Bosons with three-body repulsion on the stacked kagome lattice at fixed chemical potential: moment bootstrap

Each site of the infinite stacked kagome lattice (kagome layers directly above one another) holds any number of bosons, n = b†b. A site has 4 in-plane bonds and 2 interlayer bonds.
H = −Σ_in-plane (b_i†b_j + h.c.) − 0.1 Σ_interlayer (b_i†b_j + h.c.) + 6 Σ n_i(n_i − 1) + 2 Σ n_i(n_i − 1)(n_i − 2) − 5 Σ n_i.
Bound e, the lowest energy per site over all particle numbers.

Bounds and proved ranges are rounded outwards (lower ends down, upper ends up). Gaps come from the rounded bounds.

For a first lower bound, dropping (b_i − b_j)†(b_i − b_j) ≥ 0 from every bond leaves 6n(n − 1) + 2n(n − 1)(n − 2) − 9.2n on each site. For n = 0, 1, 2, … this convex function starts 0, −9.2, −6.4, 20.4, so e ≥ −9.2.

Trial states give the upper bounds −5.929 from a mean-field product with ⟨n⟩ = 1.07 and |⟨b⟩| = 0.82; −6.009 from a product of clusters of 3 sites.

The bootstrap works with the moments of a large periodic lattice's ground state, which stays a ground state when averaged over the space group, complex conjugation and the global phase. Let 1 be a neighbour of site 0 across an in-plane bond and 2 be a neighbour across an interlayer bond, and average over the choices. Then
e = −5⟨n⟩ + 6⟨b†²b²⟩ + 2⟨b†³b³⟩ − 4⟨b₀†b₁⟩ − 0.2⟨b₀†b₂⟩.
Minimizing this under constraints that the ground state obeys gives a lower bound. For any operators O, the matrix ⟨O†O′⟩ is positive (positivity), and ⟨[H, O]⟩ = 0 (stationarity). As no O can lower the energy, the matrix G(O, O′) = ½⟨O†[H, O′] + O′†[H, O]⟩ is positive too (stability). For example,
G(b, b) = 5⟨n⟩ − 12⟨b†²b²⟩ − 6⟨b†³b³⟩ + 4⟨b₀†b₁⟩ + 0.2⟨b₀†b₂⟩
G(b†, b†) = −5 + 19⟨n⟩ + 30⟨b†²b²⟩ + 6⟨b†³b³⟩ − 4⟨b₀†b₁⟩ − 0.2⟨b₀†b₂⟩
G(n, n) = 4⟨b₀†b₁⟩ + 0.2⟨b₀†b₂⟩
G(b², b²) = −2⟨b†²b²⟩ − 36⟨b†³b³⟩ − 12⟨b†⁴b⁴⟩ + 8⟨b₀†²b₀b₁⟩ + 0.4⟨b₀†²b₀b₂⟩
G(b†b², b†b²) = −7⟨b†²b²⟩ − 55⟨b†³b³⟩ − 42⟨b†⁴b⁴⟩ − 6⟨b†⁵b⁵⟩ + 8⟨b₀†²b₀b₁⟩ + 0.4⟨b₀†²b₀b₂⟩ + 4⟨b₀†³b₀²b₁⟩ + 0.2⟨b₀†³b₀²b₂⟩
G(b†², b†²) = 4 + 224⟨n⟩ + 362⟨b†²b²⟩ + 132⟨b†³b³⟩ + 12⟨b†⁴b⁴⟩ − 16⟨b₀†b₁⟩ − 0.8⟨b₀†b₂⟩ − 8⟨b₀†²b₀b₁⟩ − 0.4⟨b₀†²b₀b₂⟩
G(b, b†b²) = −7⟨b†²b²⟩ − 24⟨b†³b³⟩ − 6⟨b†⁴b⁴⟩ + 4⟨b₀†²b₀b₁⟩ + 0.2⟨b₀†²b₀b₂⟩

The first rung is positivity for the operators 1, b₀², b₀³, and b, b† and n on site 0 and its 6 neighbours. Later rungs add stationarity and stability, which grow with the moments in use, and these groups of operators with their adjoints (not counting any that the first rung has):
hops (12 operators): b_i†b_j, n_j on bonds at site 0
far (36 operators): b within two steps
cubics (62 operators): b_i, n_i b_i, n_i b_j, b_i†b_j² on the hops' bonds
pairs (25 operators): b_i², b_i b_j there
quartics (37 operators): b_i†²b_i², b_i†²b_i b_j, n_i n_j there
integers: ⟨O†(n₀ − m)(n₀ − m − 1)O′⟩ is positive, for m = 0…3 and O of degree 2 or less
Each dual certificate is checked in interval arithmetic. Its residual is controlled by a priori bounds ⟨b†ᵏbᵏ⟩ ≤ 1.8, 1.4, 0.72, 0.55, … for k = 1, 2, …, which follow from G(bᵏ, bᵏ) ≥ 0.

Each row keeps the earlier constraints. Where there was a choice, the first column shows the gap that each candidate would leave, and the best was taken. Gaps to −6.009 are relative to the size of the best trial state's hopping energy, which is 2.86.
gap if added | added | moments | largest matrix | e ≥ | gap | seconds (other candidates excluded)
– | first rung | 15 | 8 | −9.627 | 127% | 0.03
– | stationarity and stability | 34 | 8 | −9.627 | 127% | 0.04
hops 39%, far 127%, cubics 24%, pairs 127%, quartics 103%, integers 112% | cubics | 135 | 38 | −6.705 | 24% | 0.1
hops 18%, far 23%, pairs 24%, quartics 21%, integers 23% | hops | 238 | 38 | −6.519 | 18% | 0.2
far 17%, pairs 18%, quartics 16%, integers 17% | quartics | 436 | 57 | −6.476 | 16% | 0.7
far 15%, pairs 16%, integers 15% | far | 522 | 57 | −6.425 | 15% | 0.8
pairs 14%, integers 13% | integers | 522 | 57 | −6.386 | 13% | 1
– | pairs | 586 | 57 | −6.364 | 12% | 1
The last rung has 25 stationarity equations. Its gap is 17% without hops, 16% without cubics, 16% without stability, 15% without quartics, 15% without far, 14% without integers, 13% without pairs and 13% without stationarity.

Some optimal moments of the first and last rungs follow. They are uncertified, and quantities at an optimum use their unrounded values. Extremizing a moment on the last rung, with the energy held below the best trial state's, proves a range for it. A dash marks a first-rung moment that isn't in e.
moment | first rung | last rung | proved range
⟨n⟩ | 1.27 | 1.09 | 0.87 to 1.28
⟨b†²b²⟩ | 0.34 | 0.35 | 0.10 to 0.68
⟨b₀†b₁⟩ | 1.27 | 0.74 | 0.43 to 0.95
⟨b₀†b₂⟩ | 1.27 | 0.58 | −0.75 to 0.92
⟨n₀n₁⟩ | – | 1.13 | 0.70 to 1.58
⟨b†³b³⟩ | 0.00 | 0.02 | −0.01 to 0.13
The bounds leave open whether the density is exactly 1. In all, −6.364 ≤ e ≤ −6.009. Fitted to the last rung's moments, the operator A ≈ b₀ + 1.26n₀b₀ − 0.4 Σ_in-plane b_j − 0.14 Σ_interlayer b_j + 0.12n₀ Σ_in-plane b_j + 0.13n₀ Σ_interlayer b_j − 0.23 Σ_in-plane n_j b_j − 0.072 Σ_interlayer n_j b_j has ⟨A†A⟩ = 0.019 before rounding, against 1.1 for its first term alone, so its square is a nearly tight constraint.

With stationarity, stability, cubics, hops and quartics added, at other chemical potentials:
coefficient of Σ n | e ≥ | trial state's e | ⟨n⟩
1 | −1.15 | −0.94 | 0.35 to 0.76
−2 | −3.45 | −3.09 | 0.65 to 1.08
−8 | −10.19 | −9.52 | 1.03 to 1.57
−11 | −14.56 | −13.66 | 1.20 to 1.78